Ground-state bootstrap of three planar rotors with chiral coupling

The angles φⱼ have period 2π, and nⱼ = −i ∂/∂φⱼ has no cut-off. H = 0.5n₁² + 2n₂² + n₃² + V, with
  V = cos φ₁ − 2 cos φ₂ + 0.5 sin(φ₁ − φ₃) + 0.5 sin(φ₂ − φ₃).
Bound the ground energy E₀ on both sides.

Bounds, including derived ones, are rounded outwards (lower ones down, upper ones up). Gaps and growth factors come from the printed numbers.

The ground state is invariant under (φ₁, φ₂, φ₃) → (−φ₁, −φ₂, −φ₃ + π). For an angle θ, write i[H, θ] = 2κm with [θ, m] = i, and V′ = i[m, V]. The stationarity of m sin tθ is the recursion 2κt⟨m cos tθ m⟩ = ⟨V′ sin tθ⟩ − ½κt³⟨cos tθ⟩. For instance, at t = 1:
  θ = φ₁: κ = 0.5, m = n₁, V′ = −sin φ₁ + 0.5 cos(φ₁ − φ₃)
    ⟨m cos θ m⟩ = −0.5 − 0.25⟨cos φ₁⟩ + 0.25⟨sin φ₃⟩ + 0.5⟨cos 2φ₁⟩ + 0.25⟨sin(2φ₁ − φ₃)⟩
  θ = φ₁ − φ₃: κ = 1.5, m = (n₁ − 2n₃)/3, V′ = (−2 sin φ₁ + 3 cos(φ₁ − φ₃) + 2 cos(φ₂ − φ₃))/6
    ⟨m cos θ m⟩ = (−2⟨cos φ₃⟩ − 9⟨cos(φ₁ − φ₃)⟩ + 2⟨sin(φ₁ − φ₂)⟩ + 2⟨cos(2φ₁ − φ₃)⟩ + 3⟨sin(2φ₁ − 2φ₃)⟩ + 2⟨sin(φ₁ + φ₂ − 2φ₃)⟩)/36
  θ = φ₂: κ = 2, m = n₂, V′ = 2 sin φ₂ + 0.5 cos(φ₂ − φ₃)
    ⟨m cos θ m⟩ = (4 − 4⟨cos φ₂⟩ + ⟨sin φ₃⟩ − 4⟨cos 2φ₂⟩ + ⟨sin(2φ₂ − φ₃)⟩)/16

For a real periodic F, H is the local energy ε = (H exp F)/exp F plus a positive form in the operators ∂ⱼ − ∂ⱼF. Take
  F = −0.8 cos φ₁ + 0.5 cos φ₂ − 0.2 sin(φ₁ − φ₃) − 0.1 sin(φ₂ − φ₃)
  ∂₁F = 0.8 sin φ₁ − 0.2 cos(φ₁ − φ₃)
  ∂₂F = −0.5 sin φ₂ − 0.1 cos(φ₂ − φ₃)
  ∂₃F = 0.2 cos(φ₁ − φ₃) + 0.1 cos(φ₂ − φ₃)
  ε = −0.455 + 0.6 cos φ₁ − cos φ₂ − 0.02 sin φ₃ + 0.16 cos 2φ₁ + 0.2 sin(φ₁ − φ₃) − 0.02 cos(φ₁ − φ₂) + 0.25 cos 2φ₂ + 0.2 sin(φ₂ − φ₃) + 0.08 sin(2φ₁ − φ₃) − 0.1 sin(2φ₂ − φ₃) − 0.03 cos(2φ₁ − 2φ₃) − 0.02 cos(φ₁ + φ₂ − 2φ₃) − 0.015 cos(2φ₂ − 2φ₃)
A sum of squares proves ε ≥ −1.7, so E₀ ≥ −1.7. With more harmonics,
  F = −cos φ₁ + 0.67 cos φ₂ − 0.04 cos 2φ₁ − 0.21 sin(φ₁ − φ₃) − 0.03 cos 2φ₂ − 0.1 sin(φ₂ − φ₃)
  ε = −0.752175 + 0.46 cos φ₁ − 0.5796 cos φ₂ − 0.029 sin φ₃ + 0.17 cos 2φ₁ + 0.0084 sin(φ₁ + φ₃) + 0.185 sin(φ₁ − φ₃) − 0.021 cos(φ₁ − φ₂) + 0.2089 cos 2φ₂ + 0.012 sin(φ₂ + φ₃) + 0.2 sin(φ₂ − φ₃) + 0.04 cos 3φ₁ + 0.105 sin(2φ₁ − φ₃) − 0.0804 cos 3φ₂ − 0.134 sin(2φ₂ − φ₃) + 0.0016 cos 4φ₁ + 0.0084 sin(3φ₁ − φ₃) − 0.033075 cos(2φ₁ − 2φ₃) − 0.021 cos(φ₁ + φ₂ − 2φ₃) + 0.0036 cos 4φ₂ + 0.012 sin(3φ₂ − φ₃) − 0.015 cos(2φ₂ − 2φ₃)
Now ε ≥ −1.56, so E₀ ≥ −1.56.

At level L, an operator O combines products of up to L of V's exponentials, and of up to L − 1 with one nⱼ. Every state has ⟨O†O⟩ ≥ 0, and the ground state is stationary and has ⟨O†[H, O]⟩ ≥ 0 too. The least and greatest ⟨H⟩ that they allow bound E₀, by exactly checked semidefinite duals. The gap is from the lower bound to the best trial energy, relative to the energy gained from V, −E₀ ≈ 1.34.

L | operators | lower, from ⟨O†O⟩ alone | lower | upper | gap | seconds
1 | 12 | −1.61 | −1.52 | none | 0.13 | 0.08
2 | 62 | −1.367 | −1.3448 | −0.42 | 0.0024 | 6

Trial states give E₀ ≤ −1.294 (a product state) and E₀ ≤ −1.3416 (all |nⱼ| ≤ 9). The bootstrap's upper bound can't pass about −1.05, the ground energy with n shifted by (0.5, 0.5, 0.5), whose commutators are the same. With constraints left out at level 2:

restriction | lower | distance from the best trial energy grows by
only multiples of one term's angle | −1.3494 | ×2.4
no new operator uses φ₁ | −1.374 | ×10
no new operator uses φ₁ − φ₃ | −1.3492 | ×2.4
no new operator uses φ₂ | −1.410 | ×21
no new operator uses φ₂ − φ₃ | −1.3512 | ×3.0

The constraints bound other means too. The last two columns are uncertified.

mean of | certified at level 2, with ⟨H⟩ ≤ the trial energy | an optimum of ⟨O†O⟩ ≥ 0 at level 1 | product state
sin(φ₁ − φ₃) | [−0.178, −0.136] | −0.21 | −0.053
sin(φ₂ − φ₃) | [−0.059, −0.028] | −0.12 | 0.043
cos φ₁ | [−0.741, −0.717] | −0.72 | −0.75
cos φ₂ | [0.588, 0.625] | 0.64 | 0.61
n₁² | [0.399, 0.440] | 0.33 | 0.43
n₁n₂ | [−0.0010, 0.0058] | 0.0053 | 0 within 10⁻⁴
n₃² | [0.0187, 0.0271] | 0.029 | 0.0025

O = −sin φ₁ − 0.2 cos(φ₁ − φ₃) has zero mean, ⟨O[H, O]⟩ ≤ 0.34 and ⟨O²⟩ ≥ 0.379, so E₁ − E₀ ≤ 0.898 (diagonalization gives 0.723). Second-order perturbation theory gives −2.125, which is provably too low. The harmonic approximation min V + ½Σω, with min V ≈ −3.182 and ω ≈ 0.74, 1.09, 2.92, gives −0.807, which is provably too high.